Two-electron density-matrix bounds for acrylic acid (C₃H₄O₂), (12e, 11o)

The model geometry is planar Cs, with these bond lengths in Å: C1–C2 1.33; C2–C3 1.48; C3–O1 1.34; C3–O2 1.20; C1–H1 1.08; C1–H2 1.08; C2–H3 1.08; O1–H4 0.97. Angles: C3–C2–C1 121°, O1–C3–C2 112°, O2–C3–C2 126°, H3–C2–C1 123°, H1–C1–C2 120°, H2–C1–C2 122°, H4–O1–C3 110°. Dihedrals: O1–C3–C2–C1 180°, C3–C2–C1–H1 0°, H4–O1–C3–C2 180°. H is the Coulomb Hamiltonian of 12 electrons in the 11 natural orbitals of a ¹A′ CASSCF/def2-SVP solution, with 13 inner orbitals (13 a′) kept full. This finite model is defined by its integrals in double precision, and its lower bounds say nothing about the continuum.

Orbitals (Cs labels; main atomic weights; outer means beyond the valence shells):
1 (a″): π(C3–O2); O2 2p 67%, C3 2p 31%
2 (a′): σ(C2–H3); H3 1s 42%, C2 2p 40%
3 (a′): σ(C3–O1); O1 2p 61%, C3 2p 15%
4 (a″): O1 2pπ
5 (a′): σ(O1–H4); O1 2p 63%, H4 1s 23%
6 (a″): π(C1–C2); C2 2p 51%, C1 2p 46%
7 (a″): π*(C1–C2); C1 2p 53%, C2 2p 42%
8 (a″): partly outer O1 p
9 (a′): σ*(O1–H4); H4 1s 53%, O1 2p 17%, non-valence 15%
10 (a′): σ*(C3–O1); C3 2p 29%, O1 2p 24%, C3 2s 20%, non-valence 13%
11 (a′): σ*(C2–H3); H3 1s 53%, C2 2p 25%

The determinant Φ with occupations |22222200000⟩ lies at −265.4521 hartree. E is H's lowest singlet eigenvalue, in millihartree (mEh) from there, and −E will be called the correlation energy. How closely does each positivity condition bound E, and what does it forbid?

Energy bounds are rounded outwards (lower ones down, upper ones up). The gaps and percentages that follow come from the printed numbers, and are rounded down where marked ≥.

⟨H⟩ is linear in the one- and two-electron density matrices (the moments), so its minimum under conditions that every state obeys is a lower bound, here certified in interval arithmetic. The minimizing moments are called the optimum. With annihilators a, occupations n = a†a and their total N, ⟨B†B⟩ ≥ 0 for any linear combination B of monomials aa (D), a†a† (Q) or a†a (G). For aaa (T1) or a†aa (T2), the three-electron terms cancel in ⟨B†B + BB†⟩ ≥ 0. The moments are spin-invariant, and obey the sum rules ⟨X(N − 12)⟩ = ⟨XS_z⟩ = 0 for X = 1 or a†a. So the 12 electrons form 21 singlet and 45 triplet pairs, and the 10 holes 15 and 30. The 1,957 distinct moments fill blocks of these sizes.
operators | A′ | A″
D, Q, spin 0 | 36 | 30
D, Q, spin 1 | 25 | 30
G, spin 0 | 61 | 60
G, spin 1 | 61 | 60
T1, spin 1/2 | 220 | 220
T1, spin 3/2 | 80 | 85
T2, spin 1/2 | 666 | 665
T2, spin 3/2 | 300 | 305

H couples Φ by V = 132 mEh to a function with occupations |22222020000⟩ that lies Δ = 599 above it, so those two alone reach about Δ/2 − √(V² + Δ²/4) = −28. Full CI (30,592 ¹A′ functions) gives a state Ψ with the leading weights |22222200000⟩ 0.917, |22222020000⟩ 0.039, |20222200002⟩ 0.0068, |22202202000⟩ 0.0040, |22112201010⟩ 0.0033, |22220200200⟩ 0.0028 and occupations 1.998, 1.982, 1.979, 1.977, 1.977, 1.915, 0.086, 0.024, 0.023, 0.022, 0.018. Ψ proves E ≤ −140.193 and is numerically exact, so a lower bound's gap to that is its own slack. Among cheaper upper bounds, CISD (256 functions) gives −130.6, CISDT (1,756 functions) gives −131.0 and CISDTQ (6,814 functions) gives −139.89.

In the ladder, Pauli caps each spin orbital at one electron. An eigenvalue is the least value of a condition's mean square over B with coefficients of norm 1, and the last column has those below −10⁻⁵ of the next two conditions, at each optimum.
conditions | E ≥ | gap | gap over −E | seconds | eigenvalues
D | −13844 | 13703.807 | 9775% | 2.1 | Q −5.0, G −30
D+Pauli | −10364 | 10223.807 | 7293% | 2.0 | Q −1.0, G −9.8
DQ | −2023 | 1882.807 | 1343% | 2.7 | G −3.4, T1 −0.50
DG | −156.89 | 16.697 | 12% | 3.4 | Q −0.033, T1 −0.030
DQG | −148.68 | 8.487 | 6.1% | 3.8 | T1 −0.0042, T2 −0.0080
DQG+T1 | −143.46 | 3.267 | 2.3% | 8.2 | T2 −0.0062
DQG+T2 | −140.502 | 0.309 | 0.22% | 104 | –
DQG+T1+T2 | −140.501 | 0.308 | 0.22% | 109 | –

D alone lets orbital 2 [σ(C2–H3)] hold 5.67 electrons, and Pauli closes 25% of the D gap.

The D+Pauli optimum violates Q, for example on orbital 6 [π(C1–C2)]. For B = a†₆↑a†₆↓, B†B = (1−n₆↑)(1−n₆↓) = 1 − n₆↑ − n₆↓ + n₆↑n₆↓ has the mean 0.041 in Ψ, but −0.934 in that optimum. In all, Q closes 82% of the D+Pauli gap. Imposing this inequality alone gives E ≥ −10219, or 1.7% of the gain from Q.

The DQ optimum violates G, for example on orbitals 3 [σ(C3–O1)] and 7 [π*(C1–C2)]. For B = a†₃↑a₇↓, B†B = (1−n₃↑)n₇↓ = n₇↓ − n₃↑n₇↓ has the mean 0.001 in Ψ, but −0.564 in that optimum. In all, G closes 99.5% of the DQ gap. Imposing this inequality alone gains next to nothing. All of G on these 2 orbitals gains next to nothing.

The DG optimum violates Q, for example on orbitals 2 [σ(C2–H3)], 6 [π(C1–C2)] and 7 [π*(C1–C2)]. Take B₁ = a†₇↑a†₇↓, B₂ = a†₆↑a†₆↓ and B₃ = a†₂↑a†₂↓.
rounded mean of | Ψ | DG
B₁†B₁ = (1−n₇↑)(1−n₇↓) = 1 − n₇↑ − n₇↓ + n₇↑n₇↓ | 0.955 | 0.948
B₂†B₂ = (1−n₆↑)(1−n₆↓) = 1 − n₆↑ − n₆↓ + n₆↑n₆↓ | 0.041 | 0.041
B₃†B₃ = (1−n₂↑)(1−n₂↓) = 1 − n₂↑ − n₂↓ + n₂↑n₂↓ | 0.008 | 0.009
B₁†B₂ = a₇↓a₇↑a†₆↑a†₆↓ = a†₆↑a†₆↓a₇↓a₇↑ | −0.197 | −0.204
B₁†B₃ = a₇↓a₇↑a†₂↑a†₂↓ = a†₂↑a†₂↓a₇↓a₇↑ | −0.011 | −0.054
B₂†B₃ = a₆↓a₆↑a†₂↑a†₂↓ = a†₂↑a†₂↓a₆↓a₆↑ | 0.003 | −0.003
For B = B₁ + 3B₂ + 2B₃, the last column gives ⟨B†B⟩ = 0.948 + 9×0.041 + 4×0.009 − 6×0.204 − 4×0.054 − 12×0.003 = −0.123, against 0.166 in Ψ. In all, Q closes 49% of the DG gap. Imposing this 3×3 block alone gives E ≥ −156.34, or 6.7% of the gain from Q. All of Q on these 3 orbitals gives E ≥ −156.21, or 8.3% of that gain.

The DQG optimum violates T1, for example on orbitals 2 [σ(C2–H3)], 7 [π*(C1–C2)] and 11 [σ*(C2–H3)]. For B = a₁₁↑a₇↑a₂↑ (braces are anticommutators), {B†, B} = n₂↑n₇↑n₁₁↑ + (1−n₂↑)(1−n₇↑)(1−n₁₁↑) = 1 − n₂↑ − n₇↑ − n₁₁↑ + n₂↑n₇↑ + n₂↑n₁₁↑ + n₇↑n₁₁↑ has the mean 0.0003 in Ψ, but −0.0009 in that optimum. In all, T1 closes 62% of the DQG gap. Imposing this inequality alone gives E ≥ −148.64, or 0.8% of the gain from T1. All of T1 on these 3 orbitals gives E ≥ −148.63, or 1.0% of that gain.

The DQG optimum violates T2, for example on orbitals 2 [σ(C2–H3)], 6 [π(C1–C2)], 7 [π*(C1–C2)] and 11 [σ*(C2–H3)]. Take B₁ = a†₇↓a₁₁↓a₁₁↑ and B₂ = a†₆↑a₁₁↑a₂↑.
rounded mean of | Ψ | DQG
{B₁†, B₁} = (1−n₇↓)n₁₁↑n₁₁↓ + n₇↓(1−n₁₁↑)(1−n₁₁↓) = n₇↓ − n₇↓n₁₁↑ − n₇↓n₁₁↓ + n₁₁↑n₁₁↓ | 0.0491 | 0.0522
{B₂†, B₂} = n₂↑(1−n₆↑)n₁₁↑ + (1−n₂↑)n₆↑(1−n₁₁↑) | 0.0011 | −0.0002
{B₁†, B₂} = −[n₁₁↑ + (1−n₁₁↑)]a†₆↑a†₁₁↓a₇↓a₂↑ = −a†₆↑a†₁₁↓a₇↓a₂↑ | 0.0050 | 0.0074
The last column's −0.0002 for B₂ is already impossible, and the cross term makes it worse. For B = B₁ − 5B₂, ⟨B†B + BB†⟩ = 0.0522 − 25×0.0002 − 10×0.0074 = −0.0268, against 0.0266 in Ψ. In all, T2 closes 96% of the DQG gap. Imposing this 2×2 block alone gives E ≥ −148.62, or 0.7% of the gain from T2. All of T2 on these 4 orbitals gives E ≥ −148.20, or 5.9% of that gain.

The DQG+T1 optimum violates T2, for example on orbitals 5 [σ(O1–H4)], 6 [π(C1–C2)] and 7 [π*(C1–C2)]. Take B₁ = a†₆↓a₇↓a₇↑, B₂ = n₅↑a₆↑, B₃ = n₆↓a₆↑ and B₄ = n₇↑a₆↑, with {B₁†, B₂} = 0.
rounded mean of | Ψ | DQG+T1
{B₁†, B₁} = (1−n₆↓)n₇↑n₇↓ + n₆↓(1−n₇↑)(1−n₇↓) = n₆↓ − n₆↓n₇↑ − n₆↓n₇↓ + n₇↑n₇↓ | 0.995521 | 0.994739
{B₂†, B₂} = n₅↑n₆↑ + n₅↑(1−n₆↑) | 0.988409 | 0.987716
{B₃†, B₃} = n₆↑n₆↓ + (1−n₆↑)n₆↓ | 0.957674 | 0.957042
{B₄†, B₄} = n₆↑n₇↑ + (1−n₆↑)n₇↑ | 0.043015 | 0.044311
{B₁†, B₃} = a†₇↑a†₇↓a₆↓a†₆↓a₆↓a₆↑ = a†₇↑a†₇↓a₆↓a₆↑ | −0.197131 | −0.197939
{B₁†, B₄} = a†₇↑a₇↑a₆↑a†₇↑a†₇↓a₆↓ = −a†₇↑a†₇↓a₆↓a₆↑ | 0.197131 | 0.197939
{B₂†, B₃} = n₅↑n₆↑n₆↓ + n₅↑(1−n₆↑)n₆↓ = n₅↑n₆↓ | 0.946641 | 0.949812
{B₂†, B₄} = n₅↑n₆↑n₇↑ + n₅↑(1−n₆↑)n₇↑ = n₅↑n₇↑ | 0.042416 | 0.039248
{B₃†, B₄} = n₆↑n₆↓n₇↑ + (1−n₆↑)n₆↓n₇↑ = n₆↓n₇↑ | 0.001757 | 0.002249
For B = 10B₁ − 22B₂ + 24B₃ − 27B₄, the last column gives ⟨B†B + BB†⟩ = 100×0.994739 + 484×0.987716 + 576×0.957042 + 729×0.044311 − 480×0.197939 − 540×0.197939 − 1056×0.949812 + 1188×0.039248 − 1296×0.002249 = −0.099977, against 8.306835 in Ψ. In all, T2 closes 91% of the DQG+T1 gap. Imposing this 4×4 block alone gains next to nothing. All of T2 on these 3 orbitals gains next to nothing.

The optima's moments, here and above, are uncertified. In this selection, n with no arrow counts both spins, and S is an orbital's spin.
rounded mean of | Ψ | DQG+T1+T2 | DQG+T1 | DQG | DQ
n₁ | 1.998 | 1.998 | 1.996 | 1.994 | 1.733
n₂ | 1.982 | 1.982 | 1.981 | 1.980 | 1.004
n₃ | 1.979 | 1.978 | 1.978 | 1.976 | 1.214
n₄ | 1.977 | 1.977 | 1.976 | 1.974 | 1.340
n₅ | 1.977 | 1.977 | 1.975 | 1.975 | 1.143
n₆ | 1.915 | 1.915 | 1.914 | 1.912 | 1.002
n₇ | 0.086 | 0.086 | 0.089 | 0.095 | 1.000
n₈ | 0.024 | 0.024 | 0.024 | 0.025 | 0.869
n₉ | 0.023 | 0.023 | 0.024 | 0.025 | 0.884
n₁₀ | 0.022 | 0.022 | 0.024 | 0.024 | 0.811
n₁₁ | 0.018 | 0.018 | 0.019 | 0.020 | 0.999
a†₇↑a†₇↓a₆↓a₆↑ | −0.197 | −0.197 | −0.198 | −0.200 | 0.003
a†₁₁↑a†₁₁↓a₂↓a₂↑ | −0.085 | −0.085 | −0.085 | −0.090 | 0.010
a†₈↑a†₈↓a₄↓a₄↑ | −0.065 | −0.066 | −0.067 | −0.069 | 0.060
S₄·S₈ | −0.008 | −0.008 | −0.008 | −0.007 | −0.062

So −140.501 ≤ E ≤ −140.193. CISD provably holds at least 130.6/148.68 ≥ 87.8% of the correlation energy by DQG, and 130.6/140.501 ≥ 92.9% by DQG+T1+T2.